Temple's bound with a proved gap for a C₈H₈ hydrocarbon with one triangle in the Hubbard model

The molecule is C₈H₈, with the SMILES C=CC1=C(C=C)C1=C. Its eight carbons, numbered in that order, have one π orbital each, and the eight bonds are 1–2–3–4–5–6, 7–8, 3–7 and 4–7. The Hamiltonian is H = −t Σ hᵢⱼ + U Σ nᵢ↑nᵢ↓, where hᵢⱼ = Σσ (c†ᵢσ cⱼσ + h.c.) hops along a bond. Here t = 1 and U = 0.75, so energies are in units of t.

With eight π electrons and total spin 0, this finite lattice model has 1,764 multiplets, with energies E₀ ≤ E₁ ≤ …. We bound E₀ from both sides, using only products of the Hamiltonian with vectors.

Bounds are rounded outwards: lower ones (including Temple's ρ) down, and upper ones (the mean energies) up. Differences and percentages come from the printed numbers.

Temple's inequality says that a state with mean energy m and variance σ² gives E₀ ≥ m − σ²/(ρ − m), provided that m < ρ ≤ E₁. It follows from ⟨(H − E₀)(H − ρ)⟩ ≥ 0. A Ritz value for E₁ is an upper bound, so it can't serve as ρ. But the repulsion is positive, so no level Eⱼ falls as U grows, and at U = 0 all are known. The Hückel levels are −2.4605, −1.2470, −1, −0.2391, 0.4450, 1, 1.6996 and 1.8019. Listing their occupations from the lowest up, the free singlets begin:

level | occupations | energy
E₀ | 2222 | −9.8932
E₁ | 22211 | −9.2091
E₂ | 222101 | −8.6541
E₃ | 22202 | −8.5250
E₄ | 22121 | −8.4482
E₅ | 21221 | −8.2012
E₆ | 222011 | −7.9700
E₇ | 2221001 | −7.9545
E₈ | 221201 | −7.8932
E₉ | 22210001 | −7.8522
E₁₀ | 22112 | −7.7641
E₁₁ | 212201 | −7.6462

The free E₁ gives ρ = −9.210, but at U = 0.75 the best trial state has m = −8.4538129, which is above it. So start from E₁₁ ≥ −7.647 and raise U in steps, with the start and the steps planned from the numerical low spectrum up to the final U. Eⱼ ≥ x means that at most j levels lie below x, so finding i of them in a window under x leaves at most j − i below the window, there and at all larger U. Residuals verify each value to 10⁻⁴ (0.03 s in all, without the planning).

U | known | eigenvalues found below that | conclusion
0.05 | E₁₁ ≥ −7.647 | −7.6570, −7.7519, −7.7824, −7.8513, −7.8625 | E₆ ≥ −7.863
0.15 | E₆ ≥ −7.863 | −7.8807 | E₅ ≥ −7.881
0.25 | E₅ ≥ −7.881 | −7.9328, −7.9997, −8.1383 | E₂ ≥ −8.139
0.5 | E₂ ≥ −8.139 | −8.2301 | E₁ ≥ −8.231

So ρ = −8.231 is valid at U = 0.75, whereas such a chain from E₅ or E₆ is estimated to end near −8.52 or −8.33. The trial states are Lanczos vectors grown from the free ground singlet, which has Σ⟨nᵢ↑nᵢ↓⟩ = 2×0.226 + 2×0.260 + 2×0.191 + 0.206 + 0.493 = 2.053, and so m ≈ −9.8932 + 0.75×2.053. The tridiagonal matrix begins with −8.35, −3.38, −2.24, −0.95, 0.38 on its diagonal and 0.65, 1.98, 2.94, 3.97 beside it. Lehmann's bound is Temple's for the vector of the same Krylov space that makes it highest. Widths are shares of the 0.101 that m gains in all.

Lanczos steps | m ≥ E₀ | σ² | ρ − m | Temple | width | Lehmann | width
0 | −8.353 | 0.420 | 0.122 | −11.8 | 3413% | −11.8 | 3413%
1 | −8.436 | 0.0636 | 0.205 | −8.75 | 311% | −8.71 | 271%
2 | −8.448 | 0.0185 | 0.217 | −8.534 | 85% | −8.512 | 63%
3 | −8.4517 | 0.00830 | 0.2207 | −8.490 | 38% | −8.475 | 23%
4 | −8.4530 | 0.00326 | 0.2220 | −8.468 | 15% | −8.4619 | 8.8%
6 | −8.4537 | 0.000524 | 0.2227 | −8.4561 | 2.4% | −8.4552 | 1.5%
8 | −8.453799 | 0.000083 | 0.222799 | −8.45418 | 0.38% | −8.45403 | 0.23%
10 | −8.4538129 | 0.0000097 | 0.2228129 | −8.453857 | 0.044% | −8.453841 | 0.028%

Taking E₀ ≈ −8.4538129, after one step the upper bound is off by 0.018 and Temple's by 0.30. The inequality allows the admixed states to sit at ρ, 0.223 above E₀, while their typical excitation energy σ²/(m − E₀) is 0.0636/0.018 ≈ 3.5. The numerical E₁ ≈ −7.773 in place of ρ would narrow Temple's last bracket by a factor of 3.06. Temple's last bound is −8.453857, and Lehmann's best gives −8.453841 ≤ E₀ ≤ −8.4538129. This singlet is nondegenerate, with the next at least 0.2228129 higher.